The ground-state spin of spins 1/2 on a triangulated polyhedron with 14 vertices

All 14 sites have spin s = 1/2. H = Σ J Sᵢ·Sⱼ over 36 bonds:
J = 2 on 1–2, 2–3, 9–11, 11–12
J = 1 on the path 3–4–…–11, 1–4, 1–5, 1–6, 2–4, 2–6, 3–6, 3–7, 4–7, 4–8, 5–8, 5–10, 5–14, 6–14, 7–13, 7–14, 8–10, 8–13, 9–13, 10–12, 10–14, 11–13, 12–13, 12–14, 13–14
Without diagonalizing, which total spin from 0 to 7 has the least energy E(S)? M is the total Sᶻ.

Bounds are rounded outwards (lower ones down, upper ones up). Differences and the percentage come from the printed bounds.

Lieb–Mattis fails on the loop 1–2–4–1, with its 3 antiferromagnetic bonds. A best collinear state turns 2, 5, 7, 9, 12 down and frustrates 12 bonds, for an energy −10 + 2×3 = −4 and |M| = 2. Others tie with it at |M| = 0 and 1.

S(A) sums the spins on the sites A, and a ⊗ b → c gives the sizes of two spins and of their sum. In a coupled state Sᵢ acts as gᵢS(A) (projection theorem), with g = 1 at first. Joining A to B adds the energy K times the product S(A)·S(B), where K = Σ J gᵢgⱼ over the bonds between them:
  Align S(1,3) to 1: g = 1/2.
  Align S(4,6) to 1: g = 1/2.
  Align S(5,7) to 1: g = 1/2.
  Align S(8,14) to 1: g = 1/2.
  Align S(9,12) to 1: g = 1/2.
  Align S(10,13) to 1: g = 1/2.
  S(9,12) with S₁₁, 1 ⊗ 1/2 → 1/2: product (0.75 − 2 − 0.75)/2 = −1, K = 2×2×(1/2) = 2, energy −2; g scales by (2 − 1)/0.75 = 4/3 and −1/3.
  S(9,11,12) with S(10,13), 1/2 ⊗ 1 → 1/2: product (0.75 − 0.75 − 2)/2 = −1, K = 4×1×(1/2)×(2/3) + 2×1×(−1/3)×(1/2) = 1, energy −1; g scales by (0.75 − 1)/0.75 = −1/3 and 4/3.
  S(8,14) with S(9…13), 1 ⊗ 1/2 → 1/2: product (0.75 − 2 − 0.75)/2 = −1, K = 2×1×(−2/9)×(1/2) + 4×1×(1/2)×(2/3) = 10/9, energy −10/9; g scales by (2 − 1)/0.75 = 4/3 and −1/3.
  S(5,7) with S(8…14), 1 ⊗ 1/2 → 1/2: product (0.75 − 2 − 0.75)/2 = −1, K = 4×1×(1/2)×(2/3) + 2×1×(−2/9)×(1/2) = 10/9, energy −10/9; g scales by (2 − 1)/0.75 = 4/3 and −1/3.
  S(1,3) with S₂, 1 ⊗ 1/2 → 1/2: product (0.75 − 2 − 0.75)/2 = −1, K = 2×2×(1/2) = 2, energy −2; g scales by (2 − 1)/0.75 = 4/3 and −1/3.
  S(1,2,3) with S(5,7…14), 1/2 ⊗ 1/2 → 1: product (2 − 0.75 − 0.75)/2 = 0.25, K = 2×1×(2/3)×(2/3) = 8/9, energy 2/9; g scales by 1/2 and 1/2.
  S(1,2,3,5,7…14) with S(4,6), 1 ⊗ 1 → 0: product (0 − 2 − 2)/2 = −2, K = 8×1×(1/3)×(1/2) + 2×1×(−1/6)×(1/2) + 2×1×(−1/9)×(1/2) = 19/18, energy −19/9.
So min E ≤ −2×2 − 1 − 2×10/9 + 2/9 − 19/9 = −82/9, with S = 0. A matrix-product state certifies E(0) ≤ −9.3919. Any sector with a lower bound above that is out.

Split H − 4.5M into solvable pieces and their symmetry images, whose minima add up to a lower bound. M′ is a piece's own M:
  S₂·S(1,3) − 1.5M′ is least at 1/2 ⊗ 1 → 1/2: −1 − 1.5×(1/2) = −1.75; likewise S₁₁·S(9,12)
  0.25 S(1,2,4)² − 0.75M′ is least at spin 1/2: 0.25×0.75 − 0.75×(1/2) = −0.1875 [8 images]
  0.25 S(1,4,5)² − 0.75M′ is least at spin 1/2: 0.25×0.75 − 0.75×(1/2) = −0.1875 [8 images]
  0.25 S(4,5,8)² − 0.75M′ is least at spin 1/2: 0.25×0.75 − 0.75×(1/2) = −0.1875 [8 images]
Bonds in several pieces get their full J: 1 + 2×0.5 = 2 on 1–2; 2×0.5 = 1 on 1–4, 1–5, 2–4, 4–5, 4–8, 5–8 (and bonds equivalent by symmetry). The pieces' fields total 1.5 + 4×0.75 = 4.5 on 1, 2, 3, 9, 11, 12; 6×0.75 = 4.5 on 4…8, 10, 13, 14. Subtract the squares' s(s+1) terms, 13.5. The sum is −2×1.75 − 8×0.1875 − 8×0.1875 − 8×0.1875 − 13.5 = −21.5, so at M = S, E(S) ≥ −21.5 + 4.5S. That reaches −9.3919 at S ≈ 2.69, and excludes S ≥ 3.

A moment bound minimizes ⟨H⟩ requiring only ⟨O†O⟩ ≥ 0 for spin polynomials O of a given degree (at degree 3, scalars and vectors on connected sites), and that S² acts as S(S+1) in the moments used. Optimality adds two facts about a sector's lowest state: ⟨[H, Sᵢ·Sⱼ×Sₖ]⟩ = 0, and ⟨[O, [H, O]]⟩ ≥ 0 for O = Σ c Sᵢ·Sⱼ. Certified bounds on E(S) (costs are for S = 0), with a dash where one wasn't run:
S | multiplets | degree 1 (22 moments, <0.1 s) ≥ | degree 2 (496, 0.4 s) ≥ | + optimality (496, 0.7 s) ≥ | + degree 3 (3837, 22 s) ≥ | trial ≤
0 | 429 | −15.7139 | −9.5148 | −9.4756 | −9.3960 | −9.3919
1 | 1001 | −15.1745 | −8.9363 | −8.8690 | −8.6822 | −8.5597
2 | 1001 | −14.0350 | −7.6567 | – | – | –
The spins not listed are already excluded.

Degree 1 removes none; degree 2 removes S = 1 and 2. E(0) is enclosed to 0.0041 (0.044% of 9.3919). So the ground state has S = 0. The lowest level of another spin lies between −8.6822 + 9.3919 = 0.7097 and −8.5597 + 9.396 = 0.8363 higher.

Uncertified, symmetrized ⟨Sᵢ·Sⱼ⟩ at S = 0 in the last relaxation (trial state in brackets), for one bond of each symmetry class: −0.48 (−0.48) on 1–2, −0.28 (−0.28) on 1–4, −0.05 (−0.05) on 1–5, 0.08 (0.08) on 2–4, −0.26 (−0.26) on 4–5, −0.08 (−0.08) on 4–8, −0.25 (−0.25) on 5–8.